Seven quantum particles joined as a network of 12 bonds: bounds from springs

Seven distinguishable particles of mass 1 move in the three-dimensional continuum at zero total momentum. They are bonded along 12, 13, 16, 23, 25, 26, 27, 36, 45, 46, 47, 56, and H = Σpᵢ²/2mᵢ + Σ_bonds v(r), with ħ = 1. Bound the ground-state energy E for v = −1/√r and v = r⁴.

Bounds are rounded outwards (lower ones down, upper ones up), and the constants in their formulas in the safe direction; error margins can move even an exact value by one in its last digit. Percentages come from the printed numbers.

If the kinetic energy is at least Σap², with each p conjugate to its bond, then E is at least the sum of the lowest levels e(a) of ap² + v. The naive split divides each particle's 1/2m equally among its bonds. Any springs kr²/2 on the bonds give a split that wastes nothing: if their ground state has ⟨r²⟩ = (3/2)D on a bond, then a = kD²/2 and p = Σₗ⟨rₗ·r⟩pₗ/⟨r²⟩ (optimized Hall–Post). In the tables D, a and e are rounded down in turn, and sums count each bond of a row. For k = 1 the normal modes' z = ω² solve (z − 4)(z⁵ − 20z⁴ + 151z³ − 532z² + 866z − 518) = 0, and are 1.50, 2.38, 3.89, 4, 5.85, 6.38, so Σω = ΣD ≈ 11.68.
bonds | naive a | D | a
12, 23 | 1/6 + 1/10 = 4/15 | 0.93875 | 0.44062
13 | 1/6 + 1/6 = 1/3 | 0.99999 | 0.49999
16, 36 | 1/6 + 1/10 = 4/15 | 0.93918 | 0.44102
25 | 1/10 + 1/6 = 4/15 | 0.95794 | 0.45882
26 | 1/10 + 1/10 = 1/5 | 0.83087 | 0.34517
27 | 1/10 + 1/4 = 7/20 | 1.08011 | 0.58331
45 | 1/6 + 1/6 = 1/3 | 1.02771 | 0.52809
46 | 1/6 + 1/10 = 4/15 | 0.97184 | 0.47223
47 | 1/6 + 1/4 = 5/12 | 1.12207 | 0.62952
56 | 1/6 + 1/10 = 4/15 | 0.93753 | 0.43948

For v = −1/√r, scaling gives e(a) ≥ −0.438042/a^(1/3). The best springs obey k ∝ 1/D^(5/4), solved by iteration (0.07 s) and rounded.
bond | naive e | e at k = 1 | tuned k | D | a | e
12 (×2) | −0.6806 | −0.5757 | 0.83 | 1.0355 | 0.4449 | −0.5739
13 | −0.6318 | −0.5520 | 0.75 | 1.1233 | 0.4731 | −0.5622
16 (×2) | −0.6806 | −0.5755 | 0.84 | 1.0300 | 0.4455 | −0.5736
25 | −0.6806 | −0.5680 | 0.79 | 1.0804 | 0.4610 | −0.5671
26 | −0.7491 | −0.6245 | 1 | 0.8948 | 0.4003 | −0.5944
27 | −0.6216 | −0.5243 | 0.58 | 1.3799 | 0.5521 | −0.5340
45 | −0.6318 | −0.5420 | 0.67 | 1.2314 | 0.5079 | −0.5491
46 | −0.6806 | −0.5626 | 0.74 | 1.1403 | 0.4811 | −0.5591
47 | −0.5865 | −0.5112 | 0.54 | 1.4710 | 0.5842 | −0.5240
56 | −0.6806 | −0.5762 | 0.82 | 1.0481 | 0.4503 | −0.5715
Summing over bonds gives E ≥ −7.9850 (naive), −6.7632 (k = 1) and −6.7564 (tuned k). Parabolas α + 0.0591 kr²/2 that touch v lie above it, so envelope theory gives Σα + (3/2)Σω ≤ −9.2666 + 15.2453 × √0.0591, and E ≤ −5.5603. A Gaussian with variances sD has ⟨H⟩ ≤ 3.8114/s − 10.048/s^(1/4), so E ≤ −6.5582 at s = 1.74. Write it as exp(−ρ²/4s). Any function of this hyperradius ρ sees at most −0.84698∇² − 20.330/√ρ in 18 dimensions, the operator that reproduces those terms, so E ≤ −6.5940.
Thus −6.7564 ≤ E ≤ −6.5940. Relative to the best upper bound, the three splits fall short by 21%, 2.6% and 2.5%, and the envelope misses by 16%. Tuning the springs closes 4% of the gap left at k = 1.

For v = r⁴, scaling gives e(a) ≥ 3.79967 a^(2/3). The best springs obey k ∝ D, solved by iteration (0.07 s) and rounded.
bond | naive e | e at k = 1 | tuned k | D | a | e
12 (×2) | 1.574 | 2.20016 | 0.88 | 0.99882 | 0.43896 | 2.19463
13 | 1.826 | 2.39361 | 0.93 | 1.05117 | 0.51380 | 2.43748
16 (×2) | 1.574 | 2.20149 | 0.88 | 1.00062 | 0.44054 | 2.19989
25 | 1.574 | 2.26034 | 0.89 | 1.01495 | 0.45840 | 2.25896
26 | 1.299 | 1.86968 | 0.79 | 0.89725 | 0.31799 | 1.77019
27 | 1.887 | 2.65264 | 0.97 | 1.10537 | 0.59259 | 2.68070
45 | 1.826 | 2.48247 | 0.94 | 1.06760 | 0.53569 | 2.50623
46 | 1.574 | 2.30417 | 0.9 | 1.02010 | 0.46827 | 2.29127
47 | 2.119 | 2.79095 | 1 | 1.13564 | 0.64483 | 2.83602
56 | 1.574 | 2.19636 | 0.88 | 0.99669 | 0.43709 | 2.18839
Summing over bonds gives E ≥ 19.975 (naive), 27.75352 (k = 1) and 27.75828 (tuned k). Parabolas α + 3.59 kr²/2 that touch v lie below it, so envelope theory gives Σα + (3/2)Σω ≥ −7.884 + 16.673 × √3.59, and E ≥ 23.706. A Gaussian with variances sD has ⟨H⟩ ≤ 4.1683/s + 189.35 s², so E ≤ 28.109 at s = 0.222. Functions of its hyperradius see at most −0.92629∇² + 0.52598 ρ⁴ in 18 dimensions, so E ≤ 28.016.
Thus 27.75828 ≤ E ≤ 28.016. Relative to the best upper bound, the three splits fall short by 29%, 0.94% and 0.92%, and the envelope misses by 15%. Tuning the springs closes 2% of the gap left at k = 1.